The order of the low levels of BeH₂⁴⁺ (isosceles triangle with apex angle 75°, R = 1.25 bohr)

Two electrons move in the continuum around fixed nuclei: Be and H(2) are each a distance R from H(1), at an angle of 75°, where R = 1.25. In atomic units Ĥ = h₁ + h₂ + 1/r₁₂, with h = −∇²/2 − 4/r_Be − 1/r_H(1) − 1/r_H(2). Energies omit the nuclear repulsion, 1/1.25 + 4/1.25 + 4/1.522 ≈ 6.628. The point group is Cs, with Be at (0.41, 0, 0), H(1) at (−0.68, −0.61, 0) and H(2) at (−0.98, 0.61, 0). Levels are numbered 1¹A′, 2¹A′, … in each sector. How much of their order can be proved?

Bounds are rounded outwards (lower ones down, upper ones up). Gaps come from the printed numbers.

The states of h below −1.39 are counted by the eigenvalues above 1 of its Birman–Schwinger kernel. Expanding that in 1518 Sturmians, with a bound on the rest, shows that eigenvalue number 15 is at most 0.943, so there are only 14: 10×a′ + 4×a″. Gaussian orbitals |i⟩ approximate those, and 11×a′ + 4×a″ more allow for correlation. Bounds on their residuals prove h ≥ Σ eᵢ|i⟩⟨i| − 1.39(1 − P), where P projects on all 29. These are the main ones used below, with their radius about the centre of charge, their mean inverse distance from each kind of centre (which shows where they sit) and their e:

orbital | √⟨r²⟩ | ⟨1/r_Be⟩ | ⟨1/r_H(1)⟩ | ⟨1/r_H(2)⟩ | e
1a′ | 0.589 | 3.99 | 0.81 | 0.66 | −9.468
2a′ | 1.09 | 1.04 | 1.37 | 1.11 | −4.183
3a′ | 1.24 | 1.02 | 0.87 | 0.83 | −3.452
1a″ | 1.25 | 1.07 | 0.72 | 0.63 | −3.270
4a′ | 1.6 | 1.07 | 0.53 | 0.47 | −2.959
5a′ | 1.7 | 0.76 | 0.68 | 1.03 | −2.266

Without repulsion a configuration has its bare energy, the sum of its e. A state with an electron outside P is only known to lie above −9.468 − 1.39 = −10.858, a ceiling on every bound from these orbitals. Bazley's projection restores part of the repulsion: by Cauchy–Schwarz, 1/r₁₂ is at least the operator that is (Q r₁₂ Q)⁻¹ on a set Q of configurations and 0 elsewhere, so that replacement lowers every level. Here Q holds all 841 products, and the true Ĥ in the same space gives upper bounds (13 s). Each gap is relative to the level's distance below the one-electron ion at −9.466.

level | leading configuration (uncertified) | its bare energy | lower | upper | gap
1¹A′ | (1a′)² 98% | −9.468 − 9.468 = −18.936 | −16.757 | −16.588 | 2.4%
1³A′ | 1a′ 2a′ 98% | −9.468 − 4.183 = −13.651 | −12.821 | −12.811 | 0.30%
2¹A′ | 1a′ 2a′ 95% | −9.468 − 4.183 = −13.651 | −12.713 | −12.678 | 1.1%
2³A′ | 1a′ 3a′ 96% | −9.468 − 3.452 = −12.920 | −12.061 | −12.050 | 0.43%
3¹A′ | 1a′ 3a′ 93% | −9.468 − 3.452 = −12.920 | −11.994 | −11.971 | 0.92%
1³A″ | 1a′ 1a″ 96% | −9.468 − 3.270 = −12.738 | −11.851 | −11.838 | 0.55%
1¹A″ | 1a′ 1a″ 93% | −9.468 − 3.270 = −12.738 | −11.774 | −11.746 | 1.2%
3³A′ | 1a′ 4a′ 96% | −9.468 − 2.959 = −12.427 | −11.625 | −11.615 | 0.47%
4¹A′ | 1a′ 4a′ 92% | −9.468 − 2.959 = −12.427 | −11.529 | −11.499 | 1.5%
4³A′ | 1a′ 5a′ 93% | −9.468 − 2.266 = −11.734 | −11.097 | −11.065 | 2.0%
5¹A′ | 1a′ 5a′ 92% | −9.468 − 2.266 = −11.734 | −11.052 | −11.002 | 3.3%

The same calculation puts every other level at −10.991 or above, so exactly 6·1 + 5·3 = 21 states lie lower, counting each level's spin and spatial degeneracy. The proved order is 1¹A′ < 1³A′ < 2¹A′ < 2³A′ < 3¹A′ < 1³A″ < 1¹A″ < 3³A′ < 4¹A′ < 4³A′ < 5¹A′.

Separate Temple–Lehmann bounds with correlated Gaussians narrow 1¹A′ to [−16.5974173, −16.5973740], 1³A′ to [−12.812792, −12.812230] and 1³A″ to [−11.840988, −11.840432].

Where one configuration makes up at least half of both a triplet and a singlet of the same symmetry, the best of these enclosures test Hund's rule. The means are those of the pure configuration in each spin:

configuration | levels | ⟨r₁₂⟩ | ⟨1/r₁₂⟩ | singlet − triplet | lower level
1a′ 2a′ | 1³A′, 2¹A′ | 1.33, 1.27 | 0.874, 1.04 | [0.099230, 0.134792] | triplet
1a′ 3a′ | 2³A′, 3¹A′ | 1.29, 1.22 | 0.922, 1.06 | [0.056, 0.090] | triplet
1a′ 1a″ | 1³A″, 1¹A″ | 1.25, 1.18 | 0.957, 1.11 | [0.066432, 0.094988] | triplet
1a′ 4a′ | 3³A′, 4¹A′ | 1.39, 1.35 | 0.858, 1.04 | [0.086, 0.126] | triplet
1a′ 5a′ | 4³A′, 5¹A′ | 1.82, 1.80 | 0.685, 0.759 | [0.013, 0.095] | triplet